The best shape of cluster for the Hubbard model on the triangular lattice at n = 4/5

Spin-½ electrons move on an infinite two-dimensional lattice. The bond vectors, in the lattice basis, are (1,0), (0,1), (1,1). Each site has six bonds.

  H = −Σ_bonds t T_ij + Σ_sites U d_i,

with T_ij = Σ_σ (c†_iσ c_jσ + h.c.), n_i = n_i↑ + n_i↓ and d_i = n_i↑ n_i↓. Here t = 1 and U = 4. There are n = 4/5 electrons per site, and e is the ground-state energy per site.

Which of these clusters of six sites gives the highest lower bound on e? Sites are named by position, so 10 is the site at (1,0).
  (a) 01 02 10 11 13 22
  (b) 00 02 11 12 21 23
  (c) 00 01 02 10 12 22
  (d) 00 01 02 10 11 20
  (e) 01 02 10 11 21 22
  (f) 01 10 11 12 13 22
  (g) 00 01 02 10 11 12
  (h) 00 01 10 11 12 21
  (i) 00 01 02 11 12 22

Bounds are rounded outwards (lower ones down, upper ones up), and a tiny safety margin can shift even round values. Gaps come from the printed numbers.

Averaging a ground state over the lattice's symmetries keeps its energy and gives equivalent terms equal means. So if a cluster operator h has the same total coefficient, for each type of term, as one cell of H − μ Σ n_i, then e − 0.8μ = ⟨h⟩, which is at least the lowest level λ of h over all sectors of particle number and Sᶻ. Each bound has its own best μ, and a cluster's means refer to a mixture of the lowest states of h with the right density. A cell has three bonds, so with the sites numbered as listed, equal weights are:
cluster | bonds | shape | weight of a bond | of a site
(a) | 12 14 25 34 46 | tree | 3/5 | 1/6
(b) | 13 24 34 35 46 | tree | 3/5 | 1/6
(c) | 12 14 23 25 35 56 | triangle, three dangling sites | 1/2 | 1/6
(d) | 12 14 15 23 25 45 46 | two triangles, two dangling sites | 3/7 | 1/6
(e) | 12 14 34 35 45 46 56 | two triangles, two dangling sites | 3/7 | 1/6
(f) | 13 14 23 34 36 45 46 | two triangles, two dangling sites | 3/7 | 1/6
(g) | 12 14 15 23 25 26 36 45 56 | four triangles | 1/3 | 1/6
(h) | 12 13 14 24 25 34 36 45 46 | four triangles | 1/3 | 1/6
(i) | 12 14 23 24 25 35 45 46 56 | four triangles | 1/3 | 1/6

Upper bounds come from trial states. Uncorrelated sites, filled at random so as to minimize just the on-site terms, have energy 0. A Hartree–Fock state with no appreciable local spins and about equal densities on all sites gives e ≤ −1.4248. Separate strips holding 5/6 of the bonds, in matrix-product states of bond dimension 50, give e ≤ −1.2645. A gap is the distance from a lower bound to −1.4248, relative to the energy 1.4248 gained over the uncorrelated sites.

Each bound is at its best μ. N lists the particle numbers in one optimal mixture, with uncertified probabilities.
cluster | equal weights | optimized weights | gap | N | seconds
(a) | −3.1606 | −2.8669 | 101% | 4 (0.282), 5 (0.635), 6 (0.083) | 0.5
(b) | −3.0513 | −2.8102 | 97% | 4 (0.60), 6 (0.40) | 0.2
(c) | −3.0184 | −2.7022 | 90% | 4 (0.22), 5 (0.76), 6 (0.02) | 0.6
(d) | −2.7209 | −2.3709 | 66% | 4 (0.20), 5 (0.80) | 0.3
(e) | −2.7156 | −2.3264 | 63% | 4 (0.266), 5 (0.668), 6 (0.066) | 0.5
(f) | −2.4535 | −2.3050 | 62% | 4 (0.20), 5 (0.80) | 0.2
(g) | −2.3124 | −2.1926 | 54% | 4 (0.20), 5 (0.80) | 0.3
(h) | −2.3386 | −2.1194 | 49% | 4 (0.20), 5 (0.80) | 0.4
(i) | −2.2427 | −2.1532 | 51% | 4 (0.20), 5 (0.80) | 0.2

Cluster (h) is best after optimization, while with equal weights (i) is best. Here a cluster with more bonds always gives the better optimized bound. Reweighting helps (e) most, by 0.3892.

The weights of (a), at μ = 0.5, round to
  h = −0.11 T_12 − 1.02 T_14 − 0.01 T_25 − 1.86(T_34 + T_46)/2 + 0.52 d_1 + 0.1 d_2 + 0.38(d_3 + d_6)/2 + 3 d_4 − 0.06 n_1 + 0.02 n_2 − 0.09(n_3 + n_6)/2 − 0.36 n_4 − 0.01 n_5.
With 0, 1, 2, … electrons the lowest levels are about 0.00, −1.88, −3.18, −3.244, −3.264, −3.271, −3.275, −3.267, −3.16, −2.96, −2.64, −0.50, 3.00. The proved minimum gives e ≥ −3.2749 + 0.5 × 0.8 = −2.8749. A separate certificate, not shown, has less rounded coefficients, and its own minimum over all particle numbers gives −2.8669.

The weights of (i), at μ = 1.02, round to
  h = −1.62(T_12 + T_14 + T_23 + T_35 + T_46 + T_56)/6 − 1.38(T_24 + T_25 + T_45)/3 + 0.55(d_1 + d_3 + d_6)/3 + 3.45(d_2 + d_4 + d_5)/3 + 0.2(n_1 + n_3 + n_6)/3 − 1.22(n_2 + n_4 + n_5)/3.
The levels are about 0.00, −1.51, −2.79, −2.89, −2.971, −2.969, −2.941, −2.54, −2.10, −1.41, −0.59, 0.69, 1.96. The proved minimum gives e ≥ −2.9712 + 1.02 × 0.8 = −2.1552. A separate certificate with less rounded coefficients gives −2.1532.

For (h), at μ = 0.9, h is the sum over rows of the coefficient times the average of the operators.
operators | equal share | mean at equal shares (uncertified) | optimized coefficient, rounded
T_ij, total −3:
  T_12, T_13 | 2/9 | 0.75 | −0.35
  T_14 | 1/9 | 0.75 | −0.52
  T_24, T_34 | 2/9 | 0.87 | −1.04
  T_25, T_36 | 2/9 | 1.32 | −0.12
  T_45, T_46 | 2/9 | 0.80 | −0.97
d_i, total 4:
  d_1 | 1/6 | 0.07 | 0.43
  d_2, d_3 | 1/3 | 0.12 | 0.67
  d_4 | 1/6 | 0.09 | 2.68
  d_5, d_6 | 1/3 | 0.11 | 0.22
n_i, total −0.9:
  n_1 | 1/6 | 0.78 | −0.15
  n_2, n_3 | 1/3 | 0.82 | −0.17
  n_4 | 1/6 | 0.68 | −0.64
  n_5, n_6 | 1/3 | 0.85 | 0.06
The levels are about 0.00, −1.60, −2.71, −2.78, −2.841, −2.839, −2.813, −2.66, −2.47, −2.10, −1.60, −0.35, 2.20. The proved minimum gives e ≥ −2.8408 + 0.9 × 0.8 = −2.1208. A separate certificate with less rounded coefficients gives −2.1194. Equal weights let ⟨T_25⟩ exceed ⟨T_14⟩ by 0.57, and the optimum brings both to about 0.84.

The gap 0.6946 of (h) splits among the terms of H by the difference of their uncertified means:
term | coefficient per site | mean in the bound | in the best trial state | part of the gap
T_ij | −3 | 0.83573 | 0.68828 | 0.4424
d_i | 4 | 0.09697 | 0.16000 | 0.2521
These approximate parts add up to 0.6945.

Two shapes can share H, each adding its own λ. Pairing (h) with (a), (b), (c), (d), (e), (f), (g) or (i) gains nothing at this precision.

Result: −2.1194 ≤ e ≤ −1.4248, a gap of 49%. The lower bound comes from the separate certificate for cluster (h).

With U set to zero, the optimized bounds become (a) −3.3942, (b) −3.3586, (c) −3.2364, (d) −2.8801, (e) −2.8170, (f) −2.8139, (g) −2.7112, (h) −2.6199 and (i) −2.6677, so the lead is unchanged.